The scattering length of the potential r²e^(−r) in the s wave, bounded by its Born series

In the continuum in three dimensions, H = −∇² + g v(r) (ħ = 1, mass ½), with v(r) = r²e^(−r). At zero energy and ℓ = 0 the radial function R approaches 1 − a/r. How tightly do N Born terms confine a at g = −0.19 and g = 0.6, and what changes with v multiplied by e^(−r)?

Bounds are rounded outwards (lower ones down, upper ones up), as is the limit on the eigenvalues x, but coefficients in formulas go to the nearest. Percentages, except shares of μ, come from the printed numbers.

Expand r R = Σ(−g)ⁿfₙ from the free solution f₀ = r. Later orders are bounded and solve −fₙ₊₁″ = v fₙ with fₙ₊₁(0) = 0. Then a = m₀g − m₁g² + m₂g³ − …, with mₙ = fₙ₊₁(∞).

v f₀ = r³e^(−r)
f₁ = 24 − (24 + 18r + 6r² + r³)e^(−r)
m₀ = 24
v f₁ = 24r²e^(−r) − (24r² + 18r³ + 6r⁴ + r⁵)e^(−2r)
f₂ = 837/8 − (144 + 96r + 24r²)e^(−r) + (315/8 + 477r/8 + 81r²/2 + 57r³/4 + 11r⁴/4 + r⁵/4)e^(−2r)
m₁ = 837/8 = 104.625
v f₂ = 837r²e^(−r)/8 − (144r² + 96r³ + 24r⁴)e^(−2r) + (315r²/8 + 477r³/8 + 81r⁴/2 + 57r⁵/4 + 11r⁶/4 + r⁷/4)e^(−3r)
f₃ = 1048750/2187 − (2511/4 + 837r/2 + 837r²/8)e^(−r) + (171 + 252r + 162r² + 48r³ + 6r⁴)e^(−2r) − (199351/8748 + 156263r/2916 + 12575r²/216 + 70087r³/1944 + 2219r⁴/162 + 115r⁵/36 + 47r⁶/108 + r⁷/36)e^(−3r)
m₂ = 1048750/2187 ≈ 479.5382
m₃ ≈ 2209.610, m₄ ≈ 10188.27, m₅ ≈ 46981.23, m₆ ≈ 216647.5

These are moments of a positive measure μ on the eigenvalues x of the Birman–Schwinger kernel K = √v (−∇²)⁻¹ √v, and a = ∫ g dμ/(1 + gx). Here Tr K = 6 and Tr K² = 87/4 = 21.75, which exceeds each x², so 0 < x < 1/0.21. For g > −0.21, Jensen's inequality for dμ shows that 24g/(1 + 279g/64) is below a for repulsion and above it for attraction. For x dμ it gives a ≤ 24g − (837g²/8)/(1 + 4.58340g). For (1 − 0.21x)dμ, whose mean is (m₁ − 0.21m₂)/(m₀ − 0.21m₁) ≈ 1.93320, it gives a ≥ 3.41524g/(1 + 1.93320g) + 20.5848g/(1 + 100g/21). With m₀m₂ − m₁² = 26245199/46656, m₀m₃ − m₁m₂ = 1897072153/663552 and m₁m₃ − m₂² ≈ 1223.6, the two-point Gauss rule sharpens the first formula to (24g + 17.3519g²)/(1 + 5.08237g + 2.17521g²). Decimals are shown rounded, while these formulas, the Born sums and the bounds use unrounded ones. The tables use such rules for N moments, fixing nodes at the ends of the range as needed (Radau, Lobatto), and gaps are relative to a as found by direct integration.

At g = −0.19 the sector has no bound state, since 0.19 < 0.21:
N | Born sum | lower | upper | gap
1 | −4.560 | −47.9 | −4.5 | 124%
2 | −8.337 | −44.3 | −26.5 | 51%
3 | −11.63 | −42.1 | −33.8 | 24%
4 | −14.51 | −38.8 | −34.849 | 11%
5 | −17.03 | −35.11 | −34.87534 | 0.67%
6 | −19.24 | −34.8846 | −34.876252 | 0.024%
7 | −21.18 | −34.87638 | −34.87626437 | 0.00033%
Direct integration (uncertified) gives −34.87626458, so the four-term sum misses by 58% and the Gauss rule by 0.078%.

At g = 0.6 the series diverges, its radius being below m₀/m₁ ≈ 0.2294:
N | Born sum | lower | upper | gap
1 | 14.40 | 3.73 | 14.4 | 250%
2 | −23.27 | 3.98 | 4.64 | 15%
3 | 80.32 | 4.15 | 4.357 | 4.8%
4 | −206.1 | 4.2724 | 4.326 | 1.3%
5 | 586.2 | 4.2736 | 4.27661 | 0.070%
6 | −1606 | 4.276228 | 4.27650 | 0.0064%
Direct integration (uncertified) gives 4.276240, so the upper bound has 93% of the slack at N = 4.

With v multiplied by e^(−r):
v f₀ = r³e^(−2r)
f₁ = 3/4 − (3/4 + 9r/8 + 3r²/4 + r³/4)e^(−2r)
m₀ = 3/4 = 0.75
v f₁ = 3r²e^(−2r)/4 − (3r²/4 + 9r³/8 + 3r⁴/4 + r⁵/4)e^(−4r)
f₂ = 837/4096 − (9/32 + 3r/8 + 3r²/16)e^(−2r) + (315/4096 + 477r/2048 + 81r²/256 + 57r³/256 + 11r⁴/128 + r⁵/64)e^(−4r)
m₁ = 837/4096 ≈ 0.2043457
v f₂ = 837r²e^(−2r)/4096 − (9r²/32 + 3r³/8 + 3r⁴/16)e^(−4r) + (315r²/4096 + 477r³/2048 + 81r⁴/256 + 57r⁵/256 + 11r⁶/128 + r⁷/64)e^(−6r)
f₃ = 524375/8957952 − (2511/32768 + 837r/8192 + 837r²/16384)e^(−2r) + (171/8192 + 63r/1024 + 81r²/1024 + 3r³/64 + 3r⁴/256)e^(−4r) − (199351/71663616 + 156263r/11943936 + 12575r²/442368 + 70087r³/1990656 + 2219r⁴/82944 + 115r⁵/9216 + 47r⁶/13824 + r⁷/2304)e^(−6r)
m₂ = 524375/8957952 ≈ 0.05853738
m₃ ≈ 0.01685799
Now Tr K = 3/8 = 0.375, so 0 < x < 1/2.6. For g > −2.6, 0.575470g/(1 + 0.238446g) + 0.174530g/(1 + 5g/13) ≤ a ≤ 3g/4 − (837g²/4096)/(1 + 0.286462g). At g = −0.19 that is −0.1503030 ≤ a ≤ −0.15030149, around the integrated −0.1503016299, a gap of 0.0010% instead of 24%. The Gauss rule (3g/4 + 0.0338905g²)/(1 + 0.317648g + 0.00849692g²) gives a ≤ −0.1503016296. Numerically, the largest x is 1/3.470 instead of 1/0.2169, and its share of μ 94% again.